Frustrating spins 2 and 7/2 on a 6-site fragment of the triangular lattice

Sites 1…5 have spin s = 2; site 6 has spin s = 7/2. H = Σ J Sᵢ·Sⱼ over 7 bonds:
J = 1 on 1–2, 2–3, 3–5, 4–5, 5–6
J = x on 3–4, 4–6
As x rises from 0, bound the first point x* at which the ground state's total spin changes.

Bounds are rounded outwards (lower ones down, upper ones up), and the intercepts and slopes of the states' lines are rounded up. Percentages come from the printed bounds.

Write H = A + xB. For x ≤ 0, Lieb–Mattis applies to the sublattices {1,3,4,6} and {2,5}, of spins 3×2 + 7/2 = 19/2 and 2×2 = 4, so S = 11/2. Let E be the lowest energy with S = 11/2, and F that of the other 13 sectors. Certified diagonalization (0.2 s) gives, at x = 0:
S | multiplets | energy ≥ | slope ⟨B⟩ ≤
3/2 | 250 | −20.855 | 1.932
5/2 | 330 | −22.847 | 7.773
7/2 | 366 | −24.394 | 9.240
9/2 | 360 | −25.608 | 10.117
11/2 | 319 | −26.640 | 10.756
13/2 | 255 | −23.739 | 10.675
15/2 | 185 | −19.973 | 10.697
17/2 | 121 | −15.295 | 10.774
The 6 sectors left out have energy ≥ −18.864.

Split B into solvable pieces, with S(…) summing spins:
  S₄·S(3,6) ≥ −2×(11/2 + 1) = −13
So B ≥ −13. By Weyl, F ≥ −25.608 − 13x while E's state at x = 0 gives E ≤ −26.639 + 10.756x, so x* ≥ 1.031/23.756 ≥ 0.0433.

E and F are concave, so they lie above their chords and below their states' lines ⟨A⟩ + x⟨B⟩. The spin holds while one of E's lines is under F's chords, and has changed once one of F's lines is under E's chords. A coarse scan first finds the spin changed at x = 0.5, so start there.
x = 0.5: E ≥ −21.397 with line −26.185 + 9.578x, and F ≥ −24.947 (S = 3/2) with line −18.642 − 12.608x.
  −26.639 + 10.756x minus F's chord is −1.031 at 0 and 3.686 at 0.5, so x* ≥ 0.5×1.031/4.717 ≥ 0.10.
  −18.642 − 12.608x minus E's chord is 7.998 at 0 and −3.549 at 0.5, so x* ≤ 0.5×7.998/11.547 ≤ 0.35.
x = 0.2: E ≥ −24.498 with line −26.626 + 10.645x, and F ≥ −23.988 (S = 9/2) with line −24.8 + 4.07x.
  [0, 0.2] is safe: at worst, at 0.2, −24.497 < −23.988.
  −26.626 + 10.645x minus F's chord is −0.509 at 0.2 and 3.6435 at 0.5, so x* ≥ 0.2 + 0.3×0.509/4.1525 ≥ 0.236.
  −24.8 + 4.07x minus E's chord is 0.512 at 0.2 and −1.368 at 0.5, so x* ≤ 0.2 + 0.3×0.512/1.88 ≤ 0.282.
x = 0.3: E ≥ −23.439 with line −26.596 + 10.528x, and F ≥ −23.627 (S = 9/2) with line −24.629 + 3.343x.
  −26.596 + 10.528x minus F's chord is −0.5024 at 0.2 and 0.1894 at 0.3, so x* ≥ 0.2 + 0.1×0.5024/0.6918 ≥ 0.2726.
  −24.629 + 3.343x minus E's chord is 0.5376 at 0.2 and −0.1871 at 0.3, so x* ≤ 0.2 + 0.1×0.5376/0.7247 ≤ 0.2742.
x = 0.273: E ≥ −23.7235 with line −26.6081 + 10.5669x, and F ≥ −23.7186 (S = 9/2) with line −24.6582 + 3.4424x.
  [0.2, 0.273] is safe: at worst, at 0.273, −23.723 < −23.719.
  −26.6081 + 10.5669x minus F's chord is −0.0047363 at 0.273 and 0.18897 at 0.3, so x* ≥ 0.273 + 0.027×0.0047363/0.1937063 ≥ 0.2736.
  −24.6582 + 3.4424x minus E's chord is 0.0050752 at 0.273 and −0.18648 at 0.3, so x* ≤ 0.273 + 0.027×0.0050752/0.1915552 ≤ 0.2738.

So 0.2736 ≤ x* ≤ 0.2738. The width is 0.073% of the lower end, and Weyl's bound reached 16% of that end. Classical spins start to cant near 0.267. Further diagonalization finds a ground state with S = 9/2 at x = 0.275; S = 3/2 at x = 0.5, 1, 1.5, 2, 3, 5 and 10.